Critical couplings of the finite-range well √r (1 − r²) in two dimensions, from Birman–Schwinger traces

In the continuum in two dimensions, H = −∇² − g v(r) (ħ = 1, mass ½), with v(r) = √r (1 − r²) for r < 1 and v = 0 beyond. Bound states with |m| = 1 appear at couplings g₁ < g₂ < …. Bound the first two from the sums Tₙ = Σⱼ gⱼ⁻ⁿ, then repeat for |m| = 2 and for |m| = 3.

Bounds are rounded outwards (lower ones down, upper ones up). Percentages come from the printed numbers.

At zero energy the radial function is r f, with f″ + 3f′/r = −g v f and f(0) = 1. It joins 1/r at r = 1 when the Jost function D(g) = f(1) + f′(1)/2 vanishes. In f = Σ(−g)ⁿfₙ, with f₀ = 1, the step from v fₙ to fₙ₊₁ turns r^p into r^(p+2)/((p + 2)(p + 4)). With D = Σ(−g)ⁿdₙ, so that dₙ₊₁ = ∫₀¹ r v fₙ dr/2:

v f₀ = √r − r^(5/2)
f₁ = 4r^(5/2)/45 − 4r^(9/2)/117
d₁ = 1/5 − 1/9 = 4/45 ≈ 0.08888889
v f₁ = 4r³/45 − 8r⁵/65 + 4r⁷/117
f₂ = 4r⁵/1575 − 8r⁷/4095 + 4r⁹/11583
d₂ = 2/225 − 4/455 + 2/1053 = 368/184275 ≈ 0.001997015
d₃ ≈ 0.00001998710, d₄ ≈ 1.126032×10⁻⁷, d₅ ≈ 4.060967×10⁻¹⁰

Decimals are shown rounded, and later steps use unrounded values. D is the determinant Π(1 − g/gⱼ) of a positive kernel, so T₁ = d₁, T₂ = d₁T₁ − 2d₂, and so on by Newton's identities:

T₂ = 16/2025 − 736/184275 = 16/4095 ≈ 0.003907204
T₃ = 64/184275 − 1472/8292375 + 2390144/39861446625 = 13568/59053995 ≈ 0.0002297558
T₄ ≈ 0.00002042274 − 7.802746×10⁻⁶ + 1.776631×10⁻⁶ − 4.504129×10⁻⁷ ≈ 0.00001394621
T₅ ≈ 8.509524×10⁻⁷

Positivity means Tₙ^(−1/n) < g₁ < Tₙ₋₁/Tₙ. By Bonferroni's inequalities, the first zero of D cut off at order n is a lower bound for odd n and an upper one for even n. A validated node count gives 16.369778 < g₁ < 16.369779, and brackets give each printed bound's relative error, from the middle of that interval.

n | Tₙ^(−1/n) | Tₙ₋₁/Tₙ | zero at order n
1 | 11.2 (32%) | none | 11.2 (32%)
2 | 15.99 (2.3%) | 22.8 (39%) | none
3 | 16.327 (0.26%) | 17.01 (3.9%) | 16.17 (1.2%)
4 | 16.3638 (0.037%) | 16.48 (0.67%) | 16.382 (0.075%)
5 | 16.36887 (0.0055%) | 16.389 (0.12%) | 16.36927 (0.0031%)

Four traces also define a 2×2 Ritz problem, (T₁ − gT₂)(T₃ − gT₄) = (T₂ − gT₃)², or g² − 200.8043g + 3027.974 = 0. Its roots G₁ ≈ 16.4223 and G₂ ≈ 184.38 give g₁ ≤ 16.423, 2.1 times closer than T₃/T₄, and g₂ ≤ 184.4. Taking G₂⁻⁴ ≈ 8.65×10⁻¹⁰ out of T₄ raises that trace's bound from 16.36386 to g₁ ≥ 16.36412, which removes 4.4% of its error. Taking G₁⁻² ≈ 0.0037079 out of T₂ gives g₂ ≥ 70.8, which is 16% below the node count's g₂ ≈ 84.578.

For |m| = 2, the divisor is (p + 2)(p + 6) and D = f(1) + f′(1)/4:
v f₀ = √r − r^(5/2)
f₁ = 4r^(5/2)/65 − 4r^(9/2)/153
d₁ = 1/10 − 1/18 = 2/45 ≈ 0.04444444
v f₁ = 4r³/65 − 872r⁵/9945 + 4r⁷/153
f₂ = 4r⁵/2925 − 872r⁷/765765 + 4r⁹/17901
d₂ = 1/325 − 218/69615 + 1/1377 = 2104/3132675 ≈ 0.0006716305
d₃ ≈ 5.104709×10⁻⁶, d₄ ≈ 2.331926×10⁻⁸
T₂ = 4/2025 − 4208/3132675 = 44/69615 ≈ 0.0006320477
T₃ = 88/3132675 − 4208/140970375 + 798272/52126507125 = 72/5311735 ≈ 0.00001355489
T₄ ≈ 6.0243969×10⁻⁷ − 4.2450249×10⁻⁷ + 2.2687597×10⁻⁷ − 9.327704×10⁻⁸ ≈ 3.115361×10⁻⁷
Then g² − 400.7962g + 15409.77 = 0, so 42.32 ≤ g₁ ≤ 43.08 and, from T₂, 103 ≤ g₂ ≤ 358.

For |m| = 3, the divisor is (p + 2)(p + 8) and D = f(1) + f′(1)/6:
v f₀ = √r − r^(5/2)
f₁ = 4r^(5/2)/85 − 4r^(9/2)/189
d₁ = 1/15 − 1/27 = 4/135 ≈ 0.02962963
v f₁ = 4r³/85 − 1096r⁵/16065 + 4r⁷/189
f₂ = 4r⁵/4675 − 1096r⁷/1461915 + 4r⁹/25515
d₂ = 2/1275 − 548/337365 + 2/5103 = 5104/15181425 ≈ 0.0003362003
d₃ ≈ 2.052056×10⁻⁶, d₄ ≈ 7.856183×10⁻⁹
T₂ = 16/18225 − 10208/15181425 = 208/1012095 ≈ 0.0002055143
T₃ = 832/136632825 − 20416/2049492375 + 788450176/128074828006125 ≈ 2.283990×10⁻⁶
T₄ ≈ 6.7673772×10⁻⁸ − 6.9093976×10⁻⁸ + 6.0801661×10⁻⁸ − 3.1424730×10⁻⁸ ≈ 2.795673×10⁻⁸
Then g² − 678.6848g + 48095.58 = 0, so 77.34 ≤ g₁ ≤ 80.4 and, from T₃, 140 ≤ g₂ ≤ 599.

In these two cases node counts give g₁ ≈ 42.439 and 77.892, and g₂ ≈ 134.22 and 192.94, so g₂/g₁ goes from 5.17 to 3.16 and 2.48. Bargmann's 1/T₁ now falls short of g₁ by 47% and 57%, and T₂^(−1/2) by 6.3% and 10%. These intervals don't order the second |m| = 1 level and the first |m| = 3 level, which the node count puts at g ≈ 84.578 and 77.892.